Sum-rule bounds on the polarizability of HSC⁺

HSC⁺ lies in the yz plane, with z pointing from S to C and H on the +y side. It has S–H = 1.41 Å, S–C = 1.62 Å and ∠HSC = 77°. Ĥ is the Coulomb Hamiltonian of 8 electrons (14 more are frozen) in 8 orbitals: 7a′² 8a′² 9a′² 2a″² of Hartree–Fock (RHF) in aug-cc-pVDZ, and the 4 virtual combinations spanning their coupled response to an electric field along x. Its rounded integrals define a finite-basis problem, not the continuum one. Energies are in Eh, with totals counted from E(RHF) = −435.530 Eh. The Fock levels are 7a′ −1.020 (51% on S), 8a′ −0.879 (61% on S), 9a′ −0.765 (73% on C), 2a″ −0.751 (74% on S), v₁ −0.207, v₂ 0.001, v₃ 0.044 and v₄ 0.143. Percentages are uncertified weights of orbitals on atoms and, below, of vectors in excitations i → a of the RHF determinant (only the largest are listed).

ψ is the lowest of 900 ¹A′ states (in Cs). An excited state n, at ω above it, has strength s = |⟨n|X|ψ⟩|², where X sums the electrons' coordinates. Bound α_xx = 2Σs/ω in atomic units, from the sums m_k = Σsωᵏ, which are expectation values in ψ, and a sharp floor under ω. Bounds are rounded outwards. Widths are taken from the printed bounds; other table entries, intermediate steps and diagnostics use unrounded values.

X takes ψ into 864 excited ¹A″ states, as 43% 2a″ → v₂, 18% 7a′ → v₁ and 17% 8a′ → v₃. The lowest (93% 9a′ → v₁) has ω ≥ Δ = 0.246. Both ψ and Δ come from an untimed diagonalization, and are then verified. The sums are m₀ = 5.71097, m₁ = 3.68540, m₂ = 2.44321 and m₃ = 1.65839. Putting every ω at Δ gives Unsöld's α_xx ≤ 2m₀/Δ = 11.422/0.246 ≈ 46.5. The mean is a₁ = m₁/m₀ = 0.64532, so by convexity α_xx ≥ 11.422/0.64532 ≈ 17.6. With the variance b₁² = m₂/m₀ − a₁² ≈ 0.01137, the worst case is a 2×2 matrix with elements a₁, b₁ and a* that has one level at Δ. That needs a* = 0.246 + 0.01137/(0.64532 − 0.246) ≈ 0.2745, so α_xx ≤ 11.422/(0.64532 − 0.01137/0.2745) ≈ 19.0. From m₃ the true element is a₂ ≈ 0.6131, and 11.422/(0.64532 − 0.01137/0.6131) ≈ 18.22 is a lower bound again. In general the sums through m_2k fix k Lanczos steps, and α_xx = 2m₀/(a₁ − b₁²/(a₂ − b₂²/…)). As the derivatives of 1/ω alternate in sign, this is too low when cut off after a_k (Gauss), and too high when closed by the a* that puts a pole at Δ (Radau):
k | a_k | b_k | a* | α_xx ≥ | ≤ | width/middle
1 | 0.6453 | 0.1066 | 0.2745 | 17.6 | 19.0 | 7.7%
2 | 0.6131 | 0.3400 | 0.5874 | 18.22 | 18.49 | 1.5%
3 | 1.230 | 0.6631 | 0.9305 | 18.321 | 18.405 | 0.46%
4 | 1.366 | 0.6335 | 1.167 | 18.365 | 18.392 | 0.15%
5 | 1.542 | 0.6656 | 1.427 | 18.3828 | 18.3894 | 0.036%
6 | 2.017 | 0.8853 | 1.574 | 18.3869 | 18.3889 | 0.011%

The 6 steps take 7 ms. At k = 2, Gauss puts the rounded strengths 2.430 at 0.521 and 3.281 at 0.737, and Radau 0.197 at 0.246, 5.176 at 0.640 and 0.337 at 0.960. The uncertified spectrum's main lines are 0.942 at 0.513 (79% 2a″ → v₂), 0.822 at 0.591 (49% 7a′ → v₁) and 2.91 at 0.681 (63% 8a′ → v₃). Radau's pole at Δ gives 8.7% of its bound, and the real level 4.9% of α_xx. The upper side has 36% of the unrounded slack. The oscillator strengths sum to 2m₁ = 7.37, against 8 active electrons.

For comparison, coupled Hartree–Fock with all electrons and all of aug-cc-pVDZ gives α_xx = 19.0 (uncertified). At a frequency ν < 0.246, 2/ω becomes 1/(ω − ν) + 1/(ω + ν). At k = 6, the ν² coefficient of α_xx lies in [59.95, 60.33], and α_xx(ν) in:
ν | k = 1 | k = 2 | k = 6
0.074 | [17.9, 19.5] | [18.50, 18.87] | [18.7267, 18.7313]
0.15 | [18.7, 21.6] | [19.44, 20.39] | [19.981, 20.016]
0.22 | [20.0, 33.2] | [21.1, 27.1] | [23.59, 24.57]

Changing S–C from 1.62 Å, with new orbitals:
S–C | Δ | m₀ | a₁ | b₁ | α_xx at k = 1 | at k = 6
1.40 Å | 0.266 | 5.456 | 0.6721 | 0.100 | [16.23, 17.12] | [16.7769, 16.7780]
1.90 Å | 0.198 | 5.924 | 0.6170 | 0.117 | [19.2, 21.3] | [20.1464, 20.1513]
2.20 Å | 0.134 | 6.005 | 0.5962 | 0.122 | [20.1, 23.8] | [21.413, 21.429]
2.60 Å | 0.086 | 6.192 | 0.5903 | 0.0953 | [20.9, 24.7] | [21.827, 21.842]

So α_xx rises at each step from 1.40 Å to 2.60 Å.